Searching for the best lower bound from a fixed number of operators: 5 electrons in 4 orbitals of SiO⁻ at 2.25 Å

SiO⁻, with its nuclei 2.25 Å apart along z. We keep 5 electrons in 4 localized ROHF/cc-pVDZ orbitals of the doublet, and freeze the other 18. Filled in the mean field: 1 = px(O), 2 = py(O). Half filled: 3 = px(Si). Empty: 4 = py(Si).

Let a_p and b_p remove an up and a down electron from orbital p, and E_pq = a_p†a_q + b_p†b_q. Then H = Σ h_pq E_pq + ½ Σ (pq|rs) (E_pq E_rs − δ_qr E_ps) is defined by these rounded integrals, with h_pq = h_qp and (pq|rs) = (qp|rs) = (rs|pq). Any others are set to zero. That can drop small repulsion integrals, apart from their mean field, which we add to h. With that and the rounding, this H is only a model of the active space. Energies are in millihartree.
h11 = −2241, h22 = −2169, h33 = −939, h44 = −1041, h13 = 239, h24 = 361
(11|11) = 703, (11|22) = 610, (11|33) = 229, (11|44) = 258, (22|22) = 647, (22|33) = 226, (22|44) = 270, (33|33) = 339, (33|44) = 309, (44|44) = 357
(12|12) = 32, (13|13) = 27, (14|14) = 4, (23|23) = 3, (24|24) = 56, (34|34) = 18
(11|13) = −102, (11|24) = −127, (22|13) = −82, (22|24) = −136, (33|13) = 20, (33|24) = 22, (44|13) = 9, (44|24) = 21
(12|14) = −10, (12|23) = −6, (12|34) = 4, (13|24) = 32, (14|23) = 3, (14|34) = 2, (23|34) = 4

E₀ is the lowest energy of this finite-basis H for 5 electrons with total spin 1/2. ⟨H⟩ is linear in the moments γ_pq = ⟨E_pq⟩ and Γ(pq|rs) = ⟨E_pq E_rs⟩ − δ_qr γ_ps, the spin-free one- and two-electron reduced density matrices (RDMs). As H is real, we can take the state to be real, with γ_pq = γ_qp and Γ(pq|rs) = Γ(rs|pq) = Γ(qp|sr). Minimizing ⟨H⟩ over all values of the moments that meet a chosen set of necessary conditions is a semidefinite program, and gives a lower bound (the variational 2-RDM method, or bootstrap).

Our operators are the excitations E_pq, the triplet excitations M_pq = √6 b_p†a_q, the singlet pairs S_pq = b_q a_p + b_p a_q, the triplet pairs T_pq = √6 a_q a_p, the hole pairs S† and T†, and c_p = √2 a_p and c†. The square roots only clear fractions. Averaging a state over all directions of its spin leaves γ and Γ unchanged, so we always do so, for trial states too. Then γ and Γ determine the averages of our operators' products, through ⟨a_p†a_q⟩ = γ_pq/2, ⟨a_p†b_r†b_s a_q⟩ = [2Γ(pq|rs) + Γ(ps|rq)]/6 and ⟨a_p†a_r†a_s a_q⟩ = [Γ(pq|rs) − Γ(ps|rq)]/6, and the same with a and b exchanged.

The N-representability conditions that we impose are:
- Sum rules, two for the number of electrons and one for the total spin: Σ γ_pp = 5, Σ_r Γ(pq|rr) = 4γ_pq and Σ Γ(pq|qp) = −4.
- The square O†O has ⟨O†O⟩ ≥ 0 for every real combination O of the operators in a chosen basis, so that their moment matrix ⟨A†B⟩ is positive semidefinite. It has a block for each type of operator, and the constant 1 counts as type E. Complete blocks give the P (S, T), Q (S†, T†) and G (E, M) conditions.

For a cubic operator O, the three-body terms cancel in the anticommutator {O†, O} = O†O + OO†, which we take as its square. So ⟨{O†, O}⟩ ≥ 0 is one more condition on the same moments (Erdahl). Cubic operators in the basis get blocks of their own, with entries ⟨{A†, B}⟩. The blocks Ec and Ma hold the products E_pq c_r (spin 1/2) and M_pq a_r (spin 3/2), and if complete they give the T2 condition. Sc and Ta hold S_pq c_r (spin 1/2) and T_pq a_r (spin 3/2), and give T1. Not all are independent, as S_pq c_r + S_qr c_p + S_rp c_q = 0.

This H is small enough to diagonalize, so we do that first. To make a trial state, we take the main kets of the exact lowest state, and optimize and round their amplitudes. This trial state, which we don't normalize, gives an upper bound. In its kets, pq creates the singlet pair a_p†b_q† + a_q†b_p†, pp creates a_p†b_p†, and a lone p creates a_p†.
ψ = 500|11 22 3⟩ + 61|11 24 3⟩ − 56|11 44 3⟩ − 29|22 33 1⟩ + 28|11 34 2⟩ + 28|24 33 1⟩ − 13|33 44 1⟩ + 12|22 44 1⟩ − 5|12 33 4⟩ − 3|22 44 3⟩
Its energy is U ≈ −5163.371, and its correlation energy, counted from its first ket, is 10.4. The orbitals hold 1.99, 1.95, 1.01 and 0.06 electrons, each rounded separately. By the gap we mean U minus the lower bound, and by a gain or loss a rise or fall of the lower bound. We also use E₀ to judge our progress and decide when to stop.

We start with every linear and quadratic operator in the basis. The bound is then −5164.482.

We may add 10 operators, and want the smallest gap. We first choose them greedily. At each step we look for single operators or small groups that would rule out the current minimizer, and shortlist them, mainly by cheap estimates that use ψ. We try each candidate by solving again, and keep the one that raises the bound most per operator. Those that we show or work through are picked afterwards: the winner, and a sample that favours large gains and violations. Choices are made before rounding, and ties or very near ties are broken arbitrarily. Gains, losses and computed bounds follow from the rounded gaps, so a very small gain or loss shows as zero. Moments, matrix entries, weights and other diagnostics are each rounded from unrounded values, so they can disagree in the last digits, or show as zero when small. Numbers are computed in floating point unless they are called proved. Proved bounds are rounded outwards, and the windows between them come from the printed numbers, as do percentages. By the minimizer we mean the optimal moments, taken near their analytic centre if they aren't unique.

The dual solution is a certificate: it writes ⟨H⟩ as the bound plus nonnegative terms, such as weighted squares. A term's slack is its value in ψ, so the slacks add up to the gap and show where the bound, or ψ, falls short. In a tight certificate, an operator's square can therefore have a large weight only if the operator nearly annihilates ψ. A certificate's split into squares isn't unique, so squares that we quote in different places can come from different splits. If a square averages to −v at the minimizer, forcing it up to zero should raise the bound by about kv²/2, where k is its stiffness. A new operator often gains more than that, since it allows other squares too. One extra solve gives the stiffness of every square: 1/k = gᵀ(∇²Φ)⁻¹g, where g is the gradient of that average with respect to the independent moments, and Φ = −μ Σ log det is the interior-point solver's barrier, summed over the blocks and scalar inequalities, at the central path's point with μ = gap/200.

Step 1. The gap is 1.111. We try 22 candidates, and show 10.
Terms with most slack, taking at most one from each block: the square of T24† − 0.29 T13† with weight 25 has 0.30; the square of S33 + 0.64 S44 + 0.35 S24 + 0.04 S22 + … with weight 6.6 has 0.21.
(a) The minimizer has Γ(11|33) = 1.95 (2.00 in ψ) and Γ(33|33) = 0.003 (0.022 in ψ). For A = S33c1,
⟨{A†, A}⟩ = 8 − 4γ11 − 8γ33 + 4Γ(11|33) + 4Γ(33|33) = −0.033
So O = A has ⟨{O†, O}⟩ = −0.033, against 0.047 in ψ.
Adding S33c1 would give the enlarged matrix the lowest eigenvalue −0.033, whose eigenvector's square has stiffness 330, which suggests a gain of 0.18. It gains 0.079.
(b) The minimizer has Γ(23|32) = −0.90 (−0.96 in ψ; coefficient 3 in ⟨H⟩, counting every term with this moment). For A = M22a3, B = M21a2 and C = M43a4,
⟨{A†, A}⟩ = 3γ22 − 3Γ(22|22) − Γ(22|33) − 2Γ(23|32) = −0.004
⟨{A†, B}⟩ = 2Γ(12|23) + Γ(13|22) = 0.033, ⟨{B†, B}⟩ = 3γ22 − Γ(11|22) − 2Γ(12|21) − 3Γ(22|22) = 0.10
⟨{A†, C}⟩ = Γ(22|44) + 2Γ(24|42) = 0.070, ⟨{B†, C}⟩ = 0, ⟨{C†, C}⟩ = 3γ44 − Γ(33|44) − 2Γ(34|43) − 3Γ(44|44) = 0.23
So O = A − 0.3B − 0.3C has ⟨{O†, O}⟩ = −0.036, against 0.015 in ψ.
Adding M21a2, M22a3 and M43a4 would give eigenvalue −0.031 and stiffness 410, so we expect 0.20. They gain 0.168, and separately they gain 0.000, 0.004 and 0.000.
Gains from other candidates: E14c2 and E34c2 → 0.051; E14c2, E34c2 and E34c4 → 0.062; E34c2 → 0.006; M22a3 → 0.004; M22a3, M41a2 and M43a4 → 0.147; M22a3 and M43a4 → 0.112; M22a4, M31a4 and M32a3 → 0.080; S44c2 → 0.060.
We keep S33c1, which takes three electrons from px(O) and px(Si).

Step 2. The gap is 1.032. We try 24 candidates, and show 9.
The minimizer has Γ(11|33) = 1.96 (2.00 in ψ) and γ44 = 0.081 (0.055 in ψ). For A = S33c1, B = S44c1 and C = S22c1,
⟨{A†, A}⟩ = 8 − 4γ11 − 8γ33 + 4Γ(11|33) + 4Γ(33|33) = 0
⟨{A†, B}⟩ = 4Γ(34|34) = −0.035, ⟨{B†, B}⟩ = 8 − 4γ11 − 8γ44 + 4Γ(11|44) + 4Γ(44|44) = 0.15
⟨{A†, C}⟩ = 4Γ(23|23) = 0.00, ⟨{B†, C}⟩ = 4Γ(24|24) = −0.86, ⟨{C†, C}⟩ = 8 − 4γ11 − 8γ22 + 4Γ(11|22) + 4Γ(22|22) = 7.60
So O = A + 0.5B + 0.06C has ⟨{O†, O}⟩ = −0.022, against 0.041 in ψ.
Adding S22c1 and S44c1 would give eigenvalue −0.018 and stiffness 430, so we expect 0.070. They gain 0.085, and separately they gain 0.000 and 0.036.
Other candidates:
add | lowest eigenvector of the enlarged matrix | eigenvalue −v | eigenvector's square in ψ | k | kv²/2 | gain
E14c2, E34c2 | 0.9 E34c2 + 0.5 E14c2 | −0.015 | 0.0046 | 380 | 0.043 | 0.037
S11c3 | S33c1 + 0.05 S11c3 | −0.0087 | 0.040 | 1200 | 0.045 | 0.029
S13c2, S44c2 | S44c2 + 0.07 S13c2 | −0.014 | 0.0015 | 250 | 0.025 | 0.025
S22c3, S23c4, S34c2, S44c3 | 0.8 S34c2 − 0.5 S23c4 − 0.4 S33c1 + 0.09 S44c3 + … | −0.038 | 0.023 | 570 | 0.41 | 0.294
S23c4, S34c2, S44c3 | 0.8 S34c2 − 0.5 S33c1 − 0.2 S23c4 + 0.07 S44c3 | −0.025 | 0.024 | 710 | 0.22 | 0.170
S33c2, S44c2 | 0.9 S44c2 + 0.4 S33c2 | −0.021 | 0.0061 | 250 | 0.055 | 0.051
S34c2 | S34c2 − 0.3 S33c1 | −0.015 | 0.011 | 730 | 0.082 | 0.069
S44c2 | S44c2 | −0.0034 | 0.0047 | 270 | 0.002 | 0.001
We keep S22c3, S23c4, S34c2 and S44c3. To see why S23c4 and S22c3 go together, note that S23c4|11 24 3⟩ = −0.5 S22c3|11 22 3⟩ and S23c4|11 34 2⟩ = −0.5 S22c3|11 22 3⟩. In ψ, |11 24 3⟩, |11 34 2⟩ and |11 22 3⟩ have amplitudes 61, 28 and 500, so they cancel in S23c4 + 0.089 S22c3. Its square averages to 0.034 in ψ, against 0.068 for S23c4 alone. The new certificate has S22c3 in the square of S33c1 − 0.99 S34c2 + 0.76 S23c4 + 0.08 S22c3 + …, with weight 5.3, and its cross terms with S22c3 supply 3.1 of the coefficient 8 of Γ(23|34) in ⟨H⟩.

Step 3. The gap is 0.738. We try 22 candidates, and show 9.
Slack in each block or other part of the certificate, leaving out any that rounds to zero: E 0.07, M 0.02, S 0.04, S† 0.02, T† 0.20, Sc 0.39.
Terms with most slack: the square of S33c1 + 0.61 S23c4 − 0.54 S34c2 − 0.08 S44c3 + … with weight 7.5 has 0.35; the square of T24† + 0.2 T13† with weight 17 has 0.13.
(a) The minimizer has Γ(13|22) = 0.14 (0.10 in ψ; coefficient −164 in ⟨H⟩) and Γ(34|43) = −0.055 (−0.042 in ψ; coefficient 18 in ⟨H⟩). For A = E34c2, B = E14c2 and C = E12c4,
⟨{A†, A}⟩ = 2γ33 − Γ(22|33) + Γ(22|44) + 2Γ(34|43) = 0.003
⟨{A†, B}⟩ = 2γ13 − Γ(13|22) + 2Γ(14|43) = −0.021, ⟨{B†, B}⟩ = 2γ11 − Γ(11|22) + 2Γ(14|41) + Γ(22|44) = 0.022
⟨{A†, C}⟩ = −γ13 − Γ(12|23) − Γ(14|43) = −0.002, ⟨{B†, C}⟩ = −γ11 − Γ(12|21) − Γ(14|41) + Γ(24|42) = 0.021, ⟨{C†, C}⟩ = 2γ11 − Γ(11|44) + 2Γ(12|21) + Γ(22|44) = 0.03
So O = A + 0.8B − 0.3C has ⟨{O†, O}⟩ = −0.023, against 0.0050 in ψ.
Adding E12c4, E14c2 and E34c2 would give eigenvalue −0.013 and stiffness 430, so we expect 0.036. They gain 0.027, though none of them helps alone.
(b) The minimizer has Γ(11|33) = 1.972 (1.999 in ψ). For A = S33c1 and B = S11c3,
⟨{A†, A}⟩ = 8 − 4γ11 − 8γ33 + 4Γ(11|33) + 4Γ(33|33) = 0.006
⟨{A†, B}⟩ = 4γ13 − 4Γ(11|13) − 4Γ(13|33) = −0.226, ⟨{B†, B}⟩ = 8 − 8γ11 − 4γ33 + 4Γ(11|11) + 4Γ(11|33) = 3.88
So O = A + 0.06B has ⟨{O†, O}⟩ = −0.0072, against 0.041 in ψ.
Adding S11c3 would give eigenvalue −0.012 and stiffness 1500, so we expect 0.11. It gains 0.094.
(c) The minimizer has γ44 = 0.071 (0.055 in ψ). For A = S44c2,
⟨{A†, A}⟩ = 8 − 4γ22 − 8γ44 + 4Γ(22|44) + 4Γ(44|44) = −0.020
So O = A has ⟨{O†, O}⟩ = −0.020, against 0.0047 in ψ.
Adding S44c2 would give eigenvalue −0.020 and stiffness 370, so we expect 0.074. It gains 0.071.
Gains from other candidates: E14c2 and E34c2 → 0.024; M21a2, M22a3 and M43a4 → 0.060; M22a3 and M43a4 → 0.024; M22a4, M31a4 and M32a3 → 0.006; S13c4, S33c2 and S44c2 → 0.195; S44c1 → 0.013.
We keep S11c3, which takes three electrons from px(O) and px(Si). The new certificate has S11c3 in the square of S33c1 + 0.52 S23c4 − 0.4 S34c2 + 0.05 S11c3 + …, with weight 10.

Step 4. The gap is 0.644. We try 21 candidates, and show 10.
(a) The minimizer has γ44 = 0.070 (0.055 in ψ). For A = S44c2, B = S33c2 and C = S13c4,
⟨{A†, A}⟩ = 8 − 4γ22 − 8γ44 + 4Γ(22|44) + 4Γ(44|44) = −0.015
⟨{A†, B}⟩ = 4Γ(34|34) = −0.020, ⟨{B†, B}⟩ = 8 − 4γ22 − 8γ33 + 4Γ(22|33) + 4Γ(33|33) = 0.05
⟨{A†, C}⟩ = −2Γ(12|34) − 2Γ(14|32) = 0.006, ⟨{B†, C}⟩ = 2Γ(13|42) = 0.05, ⟨{C†, C}⟩ = 4 − 2γ11 − 2γ33 − 2γ44 + 2Γ(11|33) + Γ(11|44) + 2Γ(13|31) + Γ(33|44) = 0.07
So O = A + 0.5B − 0.4C has ⟨{O†, O}⟩ = −0.036, against 0.0033 in ψ.
Adding S13c4, S33c2 and S44c2 would give eigenvalue −0.028 and stiffness 280, so we expect 0.11. They gain 0.152, and separately they gain 0.000, 0.000 and 0.043.
(b) The minimizer has Γ(13|22) = 0.121 (0.099 in ψ; coefficient −164 in ⟨H⟩) and Γ(14|41) = −0.065 (−0.052 in ψ; coefficient 4 in ⟨H⟩). For A = E34c2, B = E14c2 and C = E12c4,
⟨{A†, A}⟩ = 2γ33 − Γ(22|33) + Γ(22|44) + 2Γ(34|43) = 0.006
⟨{A†, B}⟩ = 2γ13 − Γ(13|22) + 2Γ(14|43) = −0.021, ⟨{B†, B}⟩ = 2γ11 − Γ(11|22) + 2Γ(14|41) + Γ(22|44) = 0.022
⟨{A†, C}⟩ = −γ13 − Γ(12|23) − Γ(14|43) = −0.001, ⟨{B†, C}⟩ = −γ11 − Γ(12|21) − Γ(14|41) + Γ(24|42) = 0.022, ⟨{C†, C}⟩ = 2γ11 − Γ(11|44) + 2Γ(12|21) + Γ(22|44) = 0.03
So O = A + 0.9B − 0.4C has ⟨{O†, O}⟩ = −0.024, against 0.0057 in ψ.
Adding E12c4, E14c2 and E34c2 would give eigenvalue −0.012 and stiffness 480, so we expect 0.035. They gain 0.027, though none of them helps alone.
Gains from other candidates: M21a2, M22a3 and M43a4 → 0.029; S12c4 → 0.006; S14c2 → 0.006; S14c3, S33c2 and S44c2 → 0.150; S22c1 → 0.014; S24c1 → 0.010; S44c1 → 0.015; S44c2 → 0.043.
We keep S13c4, S33c2 and S44c2.

Step 5. The gap is 0.492. We try 12 candidates, and show 7.
Terms with most slack: the square of S34c2 − 0.98 S33c1 − 0.63 S23c4 − 0.07 S22c3 + … with weight 7.3 has 0.30.
(a) The minimizer has γ44 = 0.080 (0.055 in ψ). For A = S44c2 and B = S22c4,
⟨{A†, A}⟩ = 8 − 4γ22 − 8γ44 + 4Γ(22|44) + 4Γ(44|44) = 0.001
⟨{A†, B}⟩ = 4γ24 − 4Γ(22|24) − 4Γ(24|44) = 0.027, ⟨{B†, B}⟩ = 8 − 8γ22 − 4γ44 + 4Γ(22|22) + 4Γ(22|44) = 0.07
So O = A − 0.3B has ⟨{O†, O}⟩ = −0.0089, against 0.0051 in ψ.
Adding S22c4 would give eigenvalue −0.014 and stiffness 1000, so we expect 0.10. It gains 0.113.
(b) The minimizer has γ44 = 0.080 (0.055 in ψ). For A = S44c2 and B = S33c4,
⟨{A†, A}⟩ = 8 − 4γ22 − 8γ44 + 4Γ(22|44) + 4Γ(44|44) = 0.0006
⟨{A†, B}⟩ = −4Γ(23|43) = 0.025, ⟨{B†, B}⟩ = 8 − 8γ33 − 4γ44 + 4Γ(33|33) + 4Γ(33|44) = 0.08
So O = A − 0.3B has ⟨{O†, O}⟩ = −0.0072, against 0.0010 in ψ.
Adding S33c4 would give eigenvalue −0.014 and stiffness 620, so we expect 0.061. It gains 0.037.
(c) The minimizer has Γ(11|33) = 1.96 (2.00 in ψ). For A = S33c1, B = S34c2, C = S14c2 and D = S11c3,
⟨{A†, A}⟩ = 8 − 4γ11 − 8γ33 + 4Γ(11|33) + 4Γ(33|33) = 0.0076
⟨{A†, B}⟩ = 2Γ(12|34) = 0.0025, ⟨{B†, B}⟩ = 4 − 2γ22 − 2γ33 − 2γ44 + Γ(22|33) + Γ(22|44) + 2Γ(33|44) + 2Γ(34|43) = 0.009
⟨{A†, C}⟩ = −2Γ(23|43) = 0.0126, ⟨{B†, C}⟩ = −2γ13 + Γ(13|22) + 2Γ(13|44) + 2Γ(14|43) = −0.006, ⟨{C†, C}⟩ = 4 − 2γ11 − 2γ22 − 2γ44 + Γ(11|22) + 2Γ(11|44) + 2Γ(14|41) + Γ(22|44) = 0.058
⟨{A†, D}⟩ = 4γ13 − 4Γ(11|13) − 4Γ(13|33) = −0.163, ⟨{B†, D}⟩ = −2Γ(12|14) = 0.00, ⟨{C†, D}⟩ = 2Γ(14|32) = 0.00, ⟨{D†, D}⟩ = 8 − 8γ11 − 4γ33 + 4Γ(11|11) + 4Γ(11|33) = 3.87
So O = A − 0.3B − 0.2C + 0.04D has ⟨{O†, O}⟩ = −0.0034, against 0.038 in ψ.
Adding S14c2 would give eigenvalue −0.0055 and stiffness 270, so we expect 0.004. It gains 0.004.
Gains from other candidates: S12c4 → 0.034; S13c2 → 0.004; S22c1 → 0.011; S24c1 → 0.018.
We keep S22c4, which takes three electrons from py(O) and py(Si). Since S22c4 takes an electron from the nearly empty py(Si), and its adjoint puts an electron into the nearly full py(O), both nearly annihilate ψ, and its square averages to only 0.0047 there. The new certificate has S22c4 in the square of S44c2 − 0.28 S22c4 + 0.17 S33c2 − 0.05 S13c4, with weight 12, and its cross terms with S22c4 supply 28 of the coefficient 42 of Γ(24|44) in ⟨H⟩.

With 10 operators added, the bound is −5163.750 and the gap is 0.379.

Later choices can make earlier ones redundant, so we next try swaps. We take out each of the added operators in turn, try up to 20 likely others in its place, and list the best of them. For up to seven rounds we make the best swap, unless it gains very little. After the first round, a table may show only the best swap and a random sample of the others.

Swap 1. The gap is 0.379.
Slack by part: E 0.011, M 0.011, S† 0.042, T† 0.076, Sc 0.239.
take out | gap without it | put in | gap then
S11c3 | 0.411 | S13c2 | 0.379
S13c4 | 0.388 | S44c1 | 0.371
S22c3 | 0.529 | S44c1 | 0.481
S22c4 | 0.492 | S33c4 | 0.455
S23c4 | 0.653 | S24c3 | 0.379
S33c1 | 0.604 | S13c2 | 0.447
S33c2 | 0.528 | S44c1 | 0.491
S34c2 | 0.783 | S24c3 | 0.379
S44c2 | 0.644 | S13c2 | 0.627
S44c3 | 0.629 | S13c2 | 0.572
Without S13c4, the minimizer has γ44 = 0.076 (0.055 in ψ) and Γ(22|33) = 1.931 (1.959 in ψ). For A = S34c2, B = S33c1 and C = S44c1,
⟨{A†, A}⟩ = 4 − 2γ22 − 2γ33 − 2γ44 + Γ(22|33) + Γ(22|44) + 2Γ(33|44) + 2Γ(34|43) = 0.0031
⟨{A†, B}⟩ = 2Γ(12|34) = −0.0036, ⟨{B†, B}⟩ = 8 − 4γ11 − 8γ33 + 4Γ(11|33) + 4Γ(33|33) = 0.014
⟨{A†, C}⟩ = 2Γ(12|43) = −0.0185, ⟨{B†, C}⟩ = 4Γ(34|34) = −0.004, ⟨{C†, C}⟩ = 8 − 4γ11 − 8γ44 + 4Γ(11|44) + 4Γ(44|44) = 0.116
So O = A + 0.3B + 0.2C has ⟨{O†, O}⟩ = −0.0010, against 0.0078 in ψ.
We swap S13c4 for S44c1.

Swap 2. The gap is 0.371.
take out | gap without it | put in | gap then
S11c3 | 0.406 | S13c4 | 0.389
S22c3 | 0.512 | S13c4 | 0.481
S22c4 | 0.490 | S24c1 | 0.469
S23c4 | 0.626 | S24c3 | 0.371
S33c1 | 0.641 | S13c2 | 0.461
S33c2 | 0.497 | S22c1 | 0.453
S34c2 | 0.788 | S24c3 | 0.371
S44c1 | 0.388 | S34c1 | 0.377
S44c2 | 0.629 | S12c4 | 0.599
S44c3 | 0.621 | S13c2 | 0.582
These swaps would gain very little, if anything, so we stop.

A greedy search favours the blocks that it has already opened. So for each block that lacks more than 4 operators at the start, we also try filling it first, and using the others only once it stops gaining. In both stages we undo any last steps that gain little per operator. These are the operators picked, with the gap after each:
Block Ec first: E14c2 and E34c2 → 1.060; E32c4 → 1.043; S13c2, S33c2, S33c4, S34c1 and S44c2 → 0.693; S13c4 → 0.594; S11c2 → 0.533.
Block Ma first: M21a2, M22a3 and M43a4 → 0.943; M12a4 → 0.912; M32a4 and M42a3 → 0.870; S33c1 → 0.853; S24c1 and S44c1 → 0.791; S24c3 → 0.758.
Block Sc first: we end with the same operators as the greedy search.
We also try a beam search, with a tighter shortlist. It extends each basis by only its most promising candidates, and keeps the best four such bases of each size, counting those with equal gaps as one. It picks these, with the gap after each: S44c2 → 1.051; S22c4 and S33c2 → 0.896; S34c2 → 0.805; S13c2 → 0.729; S22c3, S23c4 and S44c3 → 0.473; S13c4 and S33c4 → 0.341.

We can also work downwards, by completing blocks and then repeatedly dropping the new operators that the certificate needs least, until few enough are left:
blocks completed | new operators | gap with them all | left after pruning | gap
Sc | 24 | 0.135 | S11c3, S22c3, S22c4, S23c4, S33c1, S33c2, S34c2, S44c1, S44c2, S44c3 | 0.371
all | 116 | 0.084 | M11a3, M21a2, M21a4, M22a3, M22a4, M23a4, M32a3, S22c4, S33c2, S44c2 | 0.841
We also try completing block Ec or block Ma, but even that doesn't beat the greedy choice, so we don't prune them.

The best choice that we kept is S13c2, S13c4, S22c3, S22c4, S23c4, S33c2, S33c4, S34c2, S44c2 and S44c3, with a gap of 0.341 against the greedy 0.379. It has 8 operators in common with the greedy choice.

Completing every cubic block would leave a gap of 0.084.

The sum-of-squares certificate for the conditions that we chose, rounded to rational numbers and verified in exact arithmetic, proves E₀ ≥ −5163.713. These are some of its main squares:
weight | operator | slack
228 | T12† − 0.23 T14† + 0.15 T23† + 0.04 T34† | 0.012
151 | S22† − 0.48 S24† + 0.07 S44† + 0.05 S11† + … | 0.001
60 | E24 − 0.64 E11 + 0.6 E13 + 2.09 + … | 0.008
15 | S44c2 − 0.16 S22c4 + 0.15 S33c2 + 0.06 S33c4 + … | 0.002
10 | S34c2 − 0.6 S23c4 − 0.07 S22c3 + 0.07 S44c3 | 0.064
7.5 | S33c2 − 0.82 S13c4 − 0.44 S33c4 − 0.18 S22c4 + … | 0.094
Note that S22†|11 44 3⟩ = S44†|11 22 3⟩. These kets have amplitudes −56 and 500 in ψ, so they cancel in S22† + 0.11 S44†. Its square averages to 0.0040 in ψ, against 0.050 for S22† alone.
Since S13c4 takes an electron from the nearly empty py(Si), and its adjoint puts an electron into the nearly full px(O), both nearly annihilate ψ, and its square averages to only 0.054 there.

With the trial state, we have proved −5163.713 ≤ E₀ ≤ −5163.371, a window of 0.342, or 3.3% of ψ's correlation energy. Our earlier diagonalization gave E₀ ≈ −5163.375, so the lower bound is off by 0.338 and the upper by 0.004.